Choosing operators to bound an ionization energy: one B–C π bond and one C–H σ bond of the anion B[CH2-] with its H3–B–C–H5 dihedral at 180°

The anion CH₄B⁻ (SMILES B[CH2-]), with its H3–B–C–H5 dihedral at 180°. Bond lengths in Å: B–C 1.43; C–H5 1.10. We keep 4 electrons in 4 atom-centred combinations of RHF/def2-SVP orbitals, and freeze the other 12. They are 1 = sp(C→H5), 2 = s(H5), 3 = p(B), 4 = p(C).

Let a_p and b_p remove an up and a down electron from orbital p, and E_pq = a_p†a_q + b_p†b_q. Then H = Σ h_pq E_pq + ½ Σ (pq|rs) (E_pq E_rs − δ_qr E_ps) is defined by these rounded integrals, with h_pq = h_qp and (pq|rs) = (qp|rs) = (rs|pq). Any others are set to zero. That can drop small repulsion integrals, apart from their mean field, which we add to h. With that and the rounding, this H is only a model of the active space. Energies are in millihartree.
h11 = −1539, h22 = −1247, h33 = −705, h44 = −1322, h12 = −415, h34 = −105
(11|11) = 807, (11|22) = 493, (11|33) = 287, (11|44) = 589, (22|22) = 782, (22|33) = 211, (22|44) = 368, (33|33) = 470, (33|44) = 299, (44|44) = 574
(12|12) = 15, (13|13) = 2, (14|14) = 61, (24|24) = 5, (34|34) = 7
(11|12) = −2, (11|34) = −25, (22|12) = 20, (22|34) = −6, (33|12) = −6, (33|34) = −13, (44|12) = −13, (44|34) = −16
(12|34) = 2, (13|14) = −7, (14|24) = 3

Let E₁ be the lowest energy of this finite-basis H for 4 electrons with total spin 0 (sector 1), and E₂ that for 3 electrons with total spin 1/2 (sector 2), in the same orbitals. To bound E₂ − E₁ we need both energies from both sides. ⟨H⟩ is linear in the moments γ_pq = ⟨E_pq⟩ and Γ(pq|rs) = ⟨E_pq E_rs⟩ − δ_qr γ_ps, the spin-free one- and two-electron reduced density matrices (RDMs). As H is real, we can take the state to be real, with γ_pq = γ_qp and Γ(pq|rs) = Γ(rs|pq) = Γ(qp|sr). Minimizing ⟨H⟩ over all values of the moments that meet a chosen set of necessary conditions is a semidefinite program, and gives a lower bound (the variational 2-RDM method, or bootstrap).

Our operators are the excitations E_pq, the triplet excitations M_pq = √6 b_p†a_q, the singlet pairs S_pq = b_q a_p + b_p a_q, the triplet pairs T_pq = √6 a_q a_p, the hole pairs S† and T†, and c_p = √2 a_p and c†. The square roots only clear fractions. Averaging a state over all directions of its spin leaves γ and Γ unchanged, so we always do so, for trial states too. Then γ and Γ determine the averages of our operators' products. Normal ordering gives
⟨M_pq†M_rs⟩ = 3δ_pr γ_qs − Γ(qp|rs) − 2Γ(qs|rp)
⟨S_pq†S_rs⟩ = Γ(pr|qs) + Γ(ps|qr)
For holes, add 2δ_pq w_rs + 2δ_rs w_pq − δ_ps w_rq − δ_rq w_ps to each Γ(pq|rs), where w = δ − γ.

The N-representability conditions that we impose are:
- Sum rules, two for the number of electrons and one for the total spin: in sector 1, Σ γ_pp = 4, Σ_r Γ(pq|rr) = 3γ_pq and Σ_r Γ(pr|rq) = 0, and in sector 2, Σ γ_pp = 3, Σ_r Γ(pq|rr) = 2γ_pq and Σ Γ(pq|qp) = 0.
- Box bounds: 0 ≤ γ_pp ≤ 2, 0 ≤ Γ(pp|qq) ≤ 4, and any other γ is within ±1 and Γ within ±2.
- ⟨A†A⟩ ≥ 0 for each single operator A above.
- The square O†O has ⟨O†O⟩ ≥ 0 for every real combination O of the operators in a chosen basis, so that their moment matrix ⟨A†B⟩ is positive semidefinite. It has a block for each type of operator, and the constant 1 counts as type E. Complete blocks give the P (S, T), Q (S†, T†) and G (E, M) conditions.

This H is small enough to diagonalize, so we do that first. To make a trial state for each sector, we take the main kets of its exact lowest state, and optimize and round their amplitudes. Each trial state, which we don't normalize, gives an upper bound. In its kets, pq creates the singlet pair a_p†b_q† + a_q†b_p†, pp creates a_p†b_p†, and a lone p creates a_p†.
ψ₁ = 50|12 34⟩ + 50|12 44⟩ + 43|11 34⟩ + 43|22 44⟩ + 41|11 44⟩ + 38|22 34⟩ + 23|11 33⟩ + 23|12 33⟩ + 16|22 33⟩ + 3|14 23⟩ − |33 44⟩
Its energy is U₁ ≈ −3512.315, and its correlation energy, counted from the determinant of its most occupied natural orbitals, is 33. The orbitals hold 1.03, 0.97, 0.75 and 1.25 electrons.

ψ₂ = 100|12 4⟩ + 92|11 4⟩ + 71|22 4⟩ + 52|11 3⟩ + 49|12 3⟩ + 32|22 3⟩ + 6|14 2⟩ − 3|44 3⟩
Its energy is U₂ ≈ −3453.038, and its correlation energy, counted from the determinant of its most occupied natural orbitals, is 16.0. The orbitals hold 1.12, 0.88, 0.21 and 0.79 electrons. We also solve each sector with complete blocks beforehand, and use those bounds and the exact energies to decide when to stop.

Each sector's gap is its U minus its lower bound, a gain is a rise of that bound, and the window on E₂ − E₁ is the sum of the two gaps. We use one basis for both sectors. We start with these operators in the basis:
Complete blocks: E, T
The bounds are then −3557.4 and −3479.68.

At each step we look for single operators or groups of up to three that would rule out either sector's minimizer, and shortlist them by cheap estimates that use the trial states. We try each candidate by solving both sectors again, and keep the one that narrows the window most per operator. Those that we show or work through are picked afterwards: the winner, the best for each sector alone, and a sample that favours the better ones. We give each with the lowest eigenvalue that its block would have at each sector's minimizer. It can gain only where that is negative. Choices are made before rounding, and ties or very near ties are broken arbitrarily. Gains, losses and computed bounds follow from the rounded gaps, so a very small gain or loss shows as zero. Moments, matrix entries, weights and other diagnostics are each rounded from unrounded values, so they can disagree in the last digits, or show as zero when small. Numbers are computed in floating point unless they are called proved. Proved bounds are rounded outwards, and their differences come from the printed numbers. By the minimizer we mean the optimal moments, taken near their analytic centre if they aren't unique.

The dual solution is a certificate: it writes ⟨H⟩ as the bound plus nonnegative terms, such as weighted squares. A term's slack is its value in ψ, so the slacks add up to the gap and show where the bound, or ψ, falls short. In a tight certificate, an operator's square can therefore have a large weight only if the operator nearly annihilates ψ. A certificate's split into squares isn't unique, so squares that we quote in different places can come from different splits.

Step 1. The gaps are 45.1 and 26.64. We try 17 candidates, and show 8.
The minimizer in sector 2 has Γ(12|12) = 0.15 (0.40 in ψ₂; coefficient 15 in ⟨H⟩, counting every term with this moment), γ11 = 1.12, γ12 = 0.95, γ22 = 0.88, Γ(11|11) = 0.44, Γ(11|12) = 0.555, Γ(11|22) = 0.68 and Γ(12|21) = 0.68. For O = M11 − 0.9 M12 + 0.7 M21,
⟨O†O⟩ = [3γ11 − 3Γ(11|11)] + 0.81[3γ22 − 2Γ(11|22) − Γ(12|21)] + 0.49[3γ11 − 2Γ(11|22) − Γ(12|21)] − 1.8[3γ12 − 3Γ(11|12)] − 4.2Γ(11|12) + 3.78Γ(12|12) = 2.04 + 0.49 + 0.65 − 2.13 − 2.33 + 0.57 = −0.71, against 0.19 in ψ₂.
add | eigenvalue in sector 1 | in sector 2 | gain in sector 1 | in sector 2
M11, M12 | −0.068 | −0.088 | 6.1 | 8.74
M11, M12, M21 | −0.34 | −0.32 | 19.9 | 18.21
M12, M21, M22 | −0.34 | −0.32 | 19.9 | 17.75
M12, M22 | −0.068 | −0.083 | 5.3 | 2.49
M33, M34, M43 | −0.78 | 0.012 | 18.3 | 0.00
S11†, S12† | −0.045 | −0.060 | 4.2 | 4.99
S12†, S22† | −0.034 | −0.017 | 5.1 | 1.78
S33†, S34†, S44† | −0.52 | 0.0047 | 16.1 | 0.00
We keep M11, M12 and M21. The operator M11 + M21 puts an electron into the bonding combination of sp(C→H5) and s(H5), φ1 + φ2 (where φ_p is orbital p), which already holds 1.98 electrons. So its square averages to only 0.037 in ψ₁, against 1.8 for M11 alone. The new certificate in sector 1 has M11 in the square of M11 − 0.64 M12 + 0.59 M21, with weight 82, and its cross terms with M11 supply −313 of the coefficient −830 of γ12 in ⟨H⟩.

Step 2. The gaps are 25.22 and 8.43. We try 13 candidates, and show 8.
The minimizer in sector 1 has Γ(33|44) = 0.72 (0.61 in ψ₁), Γ(34|43) = 0.72 (0.60 in ψ₁; coefficient 7 in ⟨H⟩), γ33 = 0.755, Γ(33|33) = 0.03 and Γ(33|34) = 0.29. For O = M43 + 0.4 M33,
⟨O†O⟩ = [3γ33 − 2Γ(33|44) − Γ(34|43)] + 0.16[3γ33 − 3Γ(33|33)] − 2.4Γ(33|34) = 0.11 + 0.35 − 0.70 = −0.24, against 0.016 in ψ₁.
add | eigenvalue 1 | eigenvalue 2 | gain 1 | gain 2
M22 | −0.0065 | −0.021 | 0.22 | 1.16
M33 | −0.0027 | −0.00035 | 0.23 | 0.03
M33, M43 | −0.23 | −0.010 | 15.11 | 0.83
M34, M43, M44 | −0.78 | −0.028 | 19.57 | 1.74
M43 | −0.057 | −0.010 | 1.45 | 0.81
S11, S22, S44 | 0.013 | −0.14 | 0.00 | 1.47
S12†, S22†, S44† | −0.14 | −0.12 | 1.31 | 2.33
S34†, S44† | −0.14 | 0.077 | 10.34 | 0.00
We keep M33 and M43. To see why M43 and M33 go together, note that M43|12 33⟩ = −M33|12 34⟩. These kets have amplitudes 23 and 50 in ψ₁, so they cancel in M43 + 0.46 M33. Its square averages to 0.0058 in ψ₁, against 0.42 for M43 alone. The new certificate in sector 1 has M33 in the square of M43 + 0.46 M33 − 0.23 M21 − 0.14 M12 + …, with weight 66.

Step 3. The gaps are 10.11 and 7.60. We try 11 candidates, and show 4.
The minimizer in sector 1 has Γ(34|34) = 0.13 (0.30 in ψ₁; coefficient 7 in ⟨H⟩), γ33 = 0.79, γ34 = 0.91, γ44 = 1.21, Γ(33|33) = 0.13, Γ(33|34) = 0.299, Γ(33|44) = 0.65 and Γ(34|43) = 0.65. For O = M33 + 0.9 M43 − 0.8 M34,
⟨O†O⟩ = [3γ33 − 3Γ(33|33)] + 0.81[3γ33 − 2Γ(33|44) − Γ(34|43)] + 0.64[3γ44 − 2Γ(33|44) − Γ(34|43)] − 5.4Γ(33|34) − 1.6[3γ34 − 3Γ(33|34)] + 4.32Γ(34|34) = 1.98 + 0.34 + 1.08 − 1.61 − 2.93 + 0.56 = −0.58, against 0.13 in ψ₁.
add | eigenvalue 1 | eigenvalue 2 | gain 1 | gain 2
M34 | −0.25 | −0.0022 | 4.48 | 0.19
S11, S44 | 0.76 | −0.070 | 0.00 | 1.98
S22, S44 | 0.64 | −0.14 | 0.00 | 2.92
S34, S44 | −0.030 | −0.0010 | 1.75 | 0.03
We keep M34, which moves an electron from p(C) to p(B) and flips its spin. The operator M34 − 1.3 M33 takes an electron from the antibonding combination of p(C) and p(B), φ4 − 1.3φ3, which holds only 0.05 electrons. So its square averages to only 0.14 in ψ₁, against 1.9 for M34 alone. The new certificate in sector 1 has M34 in the square of M43 + 0.75 M33 − 0.41 M11 − 0.28 M34 + …, with weight 36, and its cross terms with M34 supply −46 of the coefficient −210 of γ34 in ⟨H⟩.

Step 4. The gaps are 5.63 and 7.41. We try 10 candidates, and show 6.
Sector 1. Terms with most slack, taking at most one from each block: the square of E14 + 0.66 E24 + 0.4 E41 − 0.34 E13 + … with weight 89 has 2.4.
The minimizer in sector 1 has Γ(14|14) = −0.11 (0.00 in ψ₁; coefficient 61 in ⟨H⟩). For A = S11†, B = S12† and C = S44†,
⟨A†A⟩ = 4 − 4γ11 + 2Γ(11|11) = 0.74
⟨A†B⟩ = −2γ12 + 2Γ(11|12) = −0.94, ⟨B†B⟩ = 2 − γ11 − γ22 + Γ(11|22) + Γ(12|21) = 1.19
⟨A†C⟩ = 2Γ(14|14) = −0.22, ⟨B†C⟩ = 2Γ(14|24) = 0.05, ⟨C†C⟩ = 4 − 4γ44 + 2Γ(44|44) = 0.28
So O = A + 0.7B + 0.5C has ⟨O†O⟩ = −0.11, against 0.079 in ψ₁.
add | eigenvalue 1 | eigenvalue 2 | gain 1 | gain 2
M22 | −0.010 | −0.020 | 0.31 | 1.18
S11, S12, S44 | −0.032 | −0.16 | 1.38 | 2.53
S22, S33, S34 | −0.056 | −0.012 | 2.01 | 0.39
S22, S44 | 0.66 | −0.14 | 0.00 | 2.85
S11†, S12†, S44† | −0.065 | −0.11 | 2.34 | 2.65
S12†, S22†, S44† | −0.068 | −0.12 | 1.68 | 2.58
We keep S11†, S12† and S44†. The operator S12† + 1.1 S11† puts an electron into the bonding combination of s(H5) and sp(C→H5), φ2 + 1.1φ1, which already holds 1.98 electrons. So its square averages to only 0.055 in ψ₂, against 1.2 for S12† alone. The new certificate in sector 2 has S12† in the square of S11† + 0.7 S12† + 0.14 S44†, with weight 56, and its cross terms with S12† supply −158 of the coefficient −830 of γ12 in ⟨H⟩.

Step 5. The gaps are 3.29 and 4.76. We try 12 candidates, and show 8.
Sector 1. Slack in each block or other part of the certificate, leaving out any that rounds to zero: E 2.18, M 0.50, S† 0.57, T 0.04.
Sector 1. Terms with most slack: the square of E41 − 0.68 E42 + 0.26 E31 + 0.13 E14 + … with weight 66 has 1.1; the square of S11† + 0.79 S12† + 0.14 S44† with weight 86 has 0.6.
Sector 1. The off-diagonal moments that lower the minimizer's energy most, relative to ψ₁, are Γ(14|14) = −0.05 (0.00 in ψ₁; coefficient 61 in ⟨H⟩) and Γ(24|24) = −0.05 (0.00 in ψ₁; coefficient 5 in ⟨H⟩).
The minimizer in sector 2 has Γ(12|22) = 0.407 (0.413 in ψ₂; coefficient 40 in ⟨H⟩) and γ11 = 1.114 (1.124 in ψ₂). For A = M21, B = M22 and C = M43,
⟨A†A⟩ = 3γ11 − 2Γ(11|22) − Γ(12|21) = 1.618
⟨A†B⟩ = 3γ12 − 3Γ(12|22) = 1.6814, ⟨B†B⟩ = 3γ22 − 3Γ(22|22) = 1.756
⟨A†C⟩ = −Γ(12|43) − 2Γ(13|42) = 0.050, ⟨B†C⟩ = −Γ(22|34) − 2Γ(23|42) = −0.055, ⟨C†C⟩ = 3γ33 − 2Γ(33|44) − Γ(34|43) = 0.62
So O = A − 0.96B − 0.2C has ⟨O†O⟩ = −0.0083, against 0.021 in ψ₂.
add | eigenvalue 1 | eigenvalue 2 | gain 1 | gain 2
M22 | −0.0077 | −0.017 | 0.05 | 0.74
S11, S12 | 0.0010 | −0.0090 | 0.00 | 0.44
S11, S12, S33 | −0.019 | −0.059 | 0.39 | 1.28
S11, S12, S44 | −0.011 | −0.15 | 0.51 | 1.63
S22† | −0.0027 | −0.029 | 0.05 | 0.74
S22†, S33†, S34† | −0.045 | −0.092 | 0.88 | 1.25
S33† | −0.012 | −0.0018 | 0.09 | 0.04
S34† | −0.020 | −0.0056 | 0.39 | 0.04
We keep M22, which flips the spin in s(H5). The operator M22 − 0.9 M21 takes an electron from the antibonding combination of s(H5) and sp(C→H5), φ2 − 0.9φ1, which holds only 0.018 electrons. So its square averages to only 0.036 in ψ₂, against 1.7 for M22 alone. The new certificate in sector 2 has M22 in the square of M21 − 0.87 M12 + 0.86 M11 − 0.71 M22 + …, with weight 32, and its cross terms with M22 supply −137 of the coefficient −830 of γ12 in ⟨H⟩.

Step 6. The gaps are 3.24 and 4.02. We try 12 candidates, and show 6.
Sector 2. Slack by part: E 2.57, M 0.47, S† 0.62, T 0.36.
The minimizer in sector 2 has Γ(24|24) = −0.09 (0.00 in ψ₂; coefficient 5 in ⟨H⟩). For A = S22†, B = S12† and C = S44†,
⟨A†A⟩ = 4 − 4γ22 + 2Γ(22|22) = 1.084
⟨A†B⟩ = −2γ12 + 2Γ(12|22) = −1.1165, ⟨B†B⟩ = 2 − γ11 − γ22 + Γ(11|22) + Γ(12|21) = 1.163
⟨A†C⟩ = 2Γ(24|24) = −0.180, ⟨B†C⟩ = 2Γ(14|24) = 0.041, ⟨C†C⟩ = 4 − 4γ44 + 2Γ(44|44) = 0.82
So O = A + 0.95B + 0.2C has ⟨O†O⟩ = −0.011, against 0.028 in ψ₂.
add | eigenvalue 1 | eigenvalue 2 | gain 1 | gain 2
M44 | 0 | −0.010 | 0.00 | 0.51
S11, S44 | 0.85 | −0.012 | 0.00 | 0.32
S22, S44 | 0.74 | −0.047 | 0.00 | 1.07
S22† | −0.0035 | −0.0078 | 0.26 | 0.47
S22†, S34† | −0.020 | −0.022 | 0.73 | 0.57
S34† | −0.012 | −0.0034 | 0.50 | 0.06
We keep S22†, which puts a singlet pair into s(H5). The operator S22† + 1.1 S12† puts an electron into the bonding combination of s(H5) and sp(C→H5), φ2 + 1.1φ1, which already holds 1.98 electrons. So its square averages to only 0.023 in ψ₂, against 1.1 for S22† alone. The new certificate in sector 2 has S22† in the square of S12† + 0.79 S22† + 0.35 S11† + 0.12 S44†, with weight 59, and its cross terms with S22† supply −185 of the coefficient −830 of γ12 in ⟨H⟩.

Step 7. The gaps are 2.983 and 3.55. We try 9 candidates, and show 8.
The minimizer in sector 2 has Γ(14|14) = −0.054 (−0.01 in ψ₂; coefficient 61 in ⟨H⟩), Γ(14|24) = 0.028 (−0.007 in ψ₂; coefficient 6 in ⟨H⟩), Γ(11|11) = 0.54, Γ(11|12) = 0.56, Γ(11|22) = 0.58, Γ(12|21) = 0.58 and Γ(44|44) = 0.00. For O = S44 + 0.7 S11 − 0.7 S12,
⟨O†O⟩ = 2Γ(44|44) + 0.98Γ(11|11) + 0.49[Γ(11|22) + Γ(12|21)] + 2.8Γ(14|14) − 2.8Γ(14|24) − 1.96Γ(11|12) = 0.00 + 0.53 + 0.57 − 0.15 − 0.08 − 1.10 = −0.23, against 0.001 in ψ₂.
add | eigenvalue 1 | eigenvalue 2 | gain 1 | gain 2
S11, S12, S33 | −0.022 | −0.043 | 0.509 | 0.79
S11, S12, S44 | −0.010 | −0.12 | 0.415 | 0.88
S11, S44 | 0.85 | −0.0094 | 0.000 | 0.27
S12, S22, S44 | −0.010 | −0.16 | 0.390 | 0.95
S22, S44 | 0.74 | −0.036 | 0.000 | 0.75
S33† | −0.023 | −0.00041 | 0.188 | 0.02
S33†, S34† | −0.049 | −0.039 | 0.666 | 0.48
S34† | −0.014 | −0.0086 | 0.470 | 0.10
We keep S33† and S34†. Note that S34†|12 34⟩ = −S33†|12 44⟩ and S34†|14 23⟩ = 0.5 S33†|12 44⟩. In ψ₁, |12 34⟩, |14 23⟩ and |12 44⟩ have amplitudes 50, 3 and 50, so they cancel in S34† + 0.97 S33†. Its square averages to 0.004 in ψ₁, against 1.2 for S34† alone. The new certificate in sector 1 has S33† in the square of S34† + 0.8 S44† + 0.62 S33† + 0.25 S11† + …, with weight 31, and its cross terms with S33† supply −78 of the coefficient −210 of γ34 in ⟨H⟩.

Step 8. The gaps are 2.317 and 3.07. We try 7 candidates, and show 5.
Sector 2. Terms with most slack: the square of E14 + 0.69 E41 − 0.63 E42 + 0.56 E24 + … with weight 53 has 1.3; the square of M22 + 0.9 M12 + 0.5 M33 − 0.32 M21 + … with weight 52 has 0.36; the square of S12† + 0.82 S22† + 0.47 S44† + 0.37 S34† + … with weight 35 has 0.34.
The minimizer in sector 1 has Γ(13|13) = −0.028 (−0.003 in ψ₁; coefficient 2 in ⟨H⟩), Γ(11|11) = 0.4394 (0.448 in ψ₁), Γ(11|12) = 0.5089, Γ(11|22) = 0.591, Γ(12|21) = 0.591, Γ(13|23) = 0.001 and Γ(33|33) = 0.14. For O = S11 − 0.9 S12 + 0.2 S33,
⟨O†O⟩ = 2Γ(11|11) + 0.81[Γ(11|22) + Γ(12|21)] + 0.08Γ(33|33) − 3.6Γ(11|12) + 0.8Γ(13|13) − 0.72Γ(13|23) = 0.8788 + 0.9574 + 0.0112 − 1.8320 − 0.0224 − 0.0007 = −0.0077, against 0.015 in ψ₁.
add | eigenvalue 1 | eigenvalue 2 | gain 1 | gain 2
S11, S12, S33 | −0.0056 | −0.031 | 0.180 | 0.52
S12, S22, S33 | −0.0051 | −0.019 | 0.195 | 0.29
S12, S22, S44 | −0.0011 | −0.077 | 0.030 | 0.54
S12, S34 | 1.2 | −0.0038 | 0.000 | 0.18
S22, S44 | 0.75 | −0.012 | 0.000 | 0.34
We keep S11, S12 and S33. The new certificate in sector 2 has S12 in the square of S33 + 0.09 S11 − 0.09 S12, with weight 122.

Step 9. The gaps are 2.137 and 2.545. We try 8 candidates, and show 5.
Sector 2. Slack by part: single operators 0.01, E 1.38, M 0.56, S† 0.31, T 0.29.
Sector 2. Off the diagonal, the energy is lowered most by Γ(14|41) = −0.508 (−0.479 in ψ₂; coefficient 61 in ⟨H⟩), Γ(14|14) = −0.032 (−0.008 in ψ₂; coefficient 61 in ⟨H⟩), Γ(12|44) = 0.780 (0.773 in ψ₂; coefficient −26 in ⟨H⟩) and Γ(13|14) = 0.017 (0.007 in ψ₂; coefficient −14 in ⟨H⟩).
The minimizer in sector 2 has Γ(13|41) = −0.256 (−0.244 in ψ₂; coefficient −14 in ⟨H⟩) and γ33 = 0.205 (0.209 in ψ₂). For A = M13, B = M14 and C = M42,
⟨A†A⟩ = 3γ33 − 2Γ(11|33) − Γ(13|31) = 0.2427
⟨A†B⟩ = 3γ34 − 2Γ(11|34) − Γ(13|41) = 0.5301, ⟨B†B⟩ = 3γ44 − 2Γ(11|44) − Γ(14|41) = 1.147
⟨A†C⟩ = −Γ(13|24) − 2Γ(14|23) = −0.084, ⟨B†C⟩ = −3Γ(14|24) = 0.02, ⟨C†C⟩ = 3γ22 − 2Γ(22|44) − Γ(24|42) = 1.48
So O = A − 0.5B + 0.06C has ⟨O†O⟩ = −0.0066, against 0.0037 in ψ₂.
add | eigenvalue 1 | eigenvalue 2 | gain 1 | gain 2
M13, M14 | 0 | −0.0019 | 0.000 | 0.054
M13, M14, M42 | 0 | −0.0070 | 0.000 | 0.265
S22 | −0.0023 | −0.0077 | 0.109 | 0.042
S22, S34, S44 | −0.027 | −0.051 | 0.694 | 0.858
S34 | −0.017 | −0.015 | 0.394 | 0.128
We keep S34, which takes a singlet pair from p(B) and p(C). Note that S33|12 33⟩ = S34|12 34⟩. These kets have amplitudes 23 and 50 in ψ₁, so they cancel in S33 − 0.46 S34. Its square averages to 0.0022 in ψ₁, against 0.28 for S33 alone. The new certificate in sector 1 has S34 in the square of S33 − 0.47 S34 + 0.34 S11 − 0.26 S12, with weight 36.

Step 10. The gaps are 1.743 and 2.417. We try 7 candidates, and show 6.
The minimizer in sector 2 has Γ(13|41) = −0.258 (−0.244 in ψ₂; coefficient −14 in ⟨H⟩) and γ33 = 0.2073 (0.2087 in ψ₂). For A = M13, B = M14 and C = M42,
⟨A†A⟩ = 3γ33 − 2Γ(11|33) − Γ(13|31) = 0.2459
⟨A†B⟩ = 3γ34 − 2Γ(11|34) − Γ(13|41) = 0.5342, ⟨B†B⟩ = 3γ44 − 2Γ(11|44) − Γ(14|41) = 1.148
⟨A†C⟩ = −Γ(13|24) − 2Γ(14|23) = −0.067, ⟨B†C⟩ = −3Γ(14|24) = 0.05, ⟨C†C⟩ = 3γ22 − 2Γ(22|44) − Γ(24|42) = 1.48
So O = A − 0.5B + 0.06C has ⟨O†O⟩ = −0.0070, against 0.0037 in ψ₂.
add | eigenvalue 1 | eigenvalue 2 | gain 1 | gain 2
M13, M14 | 0 | −0.0022 | 0.000 | 0.045
M13, M14, M24 | 0 | −0.012 | 0.000 | 0.282
M13, M14, M42 | 0 | −0.0069 | 0.000 | 0.256
M44 | 0 | −0.010 | 0.000 | 0.211
S22, S44 | −0.015 | −0.024 | 0.300 | 0.730
S44 | −0.011 | −0.010 | 0.290 | 0.174
We keep S22 and S44. Note that S22|22 4⟩ = S11|11 4⟩. These kets have amplitudes 71 and 92 in ψ₂, so they cancel in S22 − 0.77 S11. Its square averages to 0.0063 in ψ₂, against 0.59 for S22 alone. The new certificate in sector 2 has S22 in the square of S34 − 0.72 S22 + 0.46 S33 + 0.45 S11 + …, with weight 32.

With 19 operators added, the gaps are 1.443 and 1.687. We stop here, because little is left to gain in this way. Complete blocks would leave 1.399 and 1.349.

The sum-of-squares certificate for the conditions that we chose, rounded to rational numbers and verified in exact arithmetic, proves E₁ ≥ −3513.758. These are some of its main squares:
weight | operator | slack
651 | E22 + 0.48 E11 + 0.32 E44 − 1.8 + … | 0.08
356 | E11 + 0.52 E44 − 0.42 E12 − 1.51 + … | 0.05
53 | M22 − 0.58 M21 + 0.5 M12 + 0.1 M11 + … | 0.15
39 | M11 − 0.67 M12 + 0.55 M21 − 0.16 M43 + … | 0.11

The sum-of-squares certificate for the conditions that we chose, rounded to rational numbers and verified in exact arithmetic, proves E₂ ≥ −3454.725. These are some of its main squares:
weight | operator | slack
140 | E22 + 0.88 E12 − 0.82 E11 − 0.63 E21 + … | 0.13
138 | E23 − 0.39 E41 + 0.36 E42 + 0.29 E14 + … | 0.38
61 | E14 − 0.58 E13 + 0.53 E24 + 0.19 E41 + … | 0.30
48 | M12 + 0.85 M22 − 0.7 M21 − 0.54 M11 + … | 0.28

With the trial states, we have proved −3513.758 ≤ E₁ ≤ −3512.314 and −3454.725 ≤ E₂ ≤ −3453.037, and so 57.589 ≤ E₂ − E₁ ≤ 60.721. In particular, sector 1 is the lower. This holds for this rounded H, and is not a bound for the real molecule. Our earlier diagonalization gave E₂ − E₁ ≈ 59.401.